Eight bosons in a double well with repulsion: bounds from sums of squares

Eight bosons share two modes, with hopping 15 and on-site interaction U = 1. S_z is half the population difference, and a constant is dropped. On the 9 states of S = 4, with [S_x, S_y] = iS_z,
H = S_z² − 30 S_x.
Bound the lowest eigenvalue E.

Bounds are rounded outwards (lower ones down, upper ones up). Gaps and percentages come from the printed numbers, unless stated otherwise.

A coherent state along the unit vector n has ⟨S_x²⟩ = 14 n_x² + 2, so ⟨H⟩ = 14 n_z² − 120 n_x + 2. At n = (1, 0, 0), E ≤ −118.000. At the unrounded minimum the curvatures of ⟨H⟩/S are 30.00 and 37.00, so harmonic fluctuations would lower its −118.0000 by (√37.00 − √30.00)²/4, to −118.0917 (uncertified). With m the projection on the unrounded best n, the states m = 3 and 2 lie 33.5 and 66.0 above m = 4, and |⟨4|H|2⟩| ≈ 2.65. Mixing m ≥ 2 gives E ≤ −118.1058 and m ≥ 0 gives E ≤ −118.1061.

Berezin–Lieb. H is an integral over coherent-state projectors, which resolve the identity, of a function found by S_x → 5 n_x and S_x² → 5·5.5 n_x² − 2.5. So E is at least that function's minimum on the sphere. The function is 27.5 n_z² − 150 n_x − 2.5. Adding 75.075 (n² − 1) and completing squares, E ≥ −2.5 − 75.075 − 75²/75.075 ≥ −152.501.

Real squares. Adding 3.35 times the Casimir S_x² + S_y² + S_z² = 20 gives H + 67 = 3.35 S_x² + 3.35 S_y² + 4.35 S_z² − 30 S_x. Completing each square, E ≥ −67 − 15²/3.35 ≥ −134.165. Equality would need the sharp values S_x ≈ 4.48, S_y = 0 and S_z = 0, against ΔS_y ΔS_z ≥ |⟨S_x⟩|/2 ≈ 2.24.

Complex squares are positive too, and bring in the commutators:
A = 3.2842 S_x − 13.1245, A†A = 10.78596964 S_x² − 86.2069658 S_x + 172.25250025,
B = 4.2842 S_z − 3.751 iS_y, B†B = 14.070001 S_y² + 18.35436964 S_z² − 16.0700342 S_x.
With 3.2842 times the Casimir,
H + 65.684 = 3.2842 S_x² + 3.2842 S_y² + 4.2842 S_z² − 30 S_x = A†A/3.2842 + B†B/4.2842 + r S_y² − 13.1245²/3.2842,
where r = 3.2842 − 3.751²/4.2842 ≈ 3.9×10⁻⁵ > 0. So E ≥ −65.684 − 13.1245²/3.2842 ≥ −118.133.

Diagonalization gives E ≤ −118.106172, which is about 0.106 below the best coherent state's −118.0000. Gaps are shares of that 0.106. The ground state's unrounded moments give ⟨A†A/3.2842⟩ ≈ 0.021, ⟨B†B/4.2842⟩ ≈ 0.0054 and ⟨r S_y²⟩ ≈ 8.7×10⁻⁵. The harmonic estimate is too high by 14%. The best sums of squares of polynomials of degree d in the spin give these bounds, beside the (uncertified) moments of their dual solutions. Each row has its own certificate, which isn't printed, so d = 1 can beat the rounded squares above.
d | operators | E ≥ | gap | ⟨S_x²⟩ | ⟨S_y²⟩ | ⟨S_z²⟩ | ⟨S_x⟩ | time
1 | 4 | −118.132757 | 25% | 15.97 | 2.28 | 1.75 | 4.00 | 20 ms
2 | 9 | −118.106173 | 0.00094% | 15.98 | 2.22 | 1.80 | 4.00 | 50 ms
exact | – | −118.106173 | – | 15.98 | 2.22 | 1.80 | 4.00 | –

For other spins, with the linear terms multiplied by S/4, the energy, that scale and each method's gap are below. The row S = 4 uses the figures above, and the others unrounded ones.
S | E ≤ | scale | Berezin–Lieb | real squares | d = 1 | d = 2
2 | −29.046 | 0.0468 | 37259% | 16428% | 57% | ≤0.01%
4 | −118.106 | 0.106 | 32448% | 15150% | 25% | 0.00094%
8 | −476.224 | 0.224 | 30430% | 14660% | 12% | ≤0.01%
16 | −1912.460 | 0.461 | 29538% | 14467% | 5.7% | ≤0.01%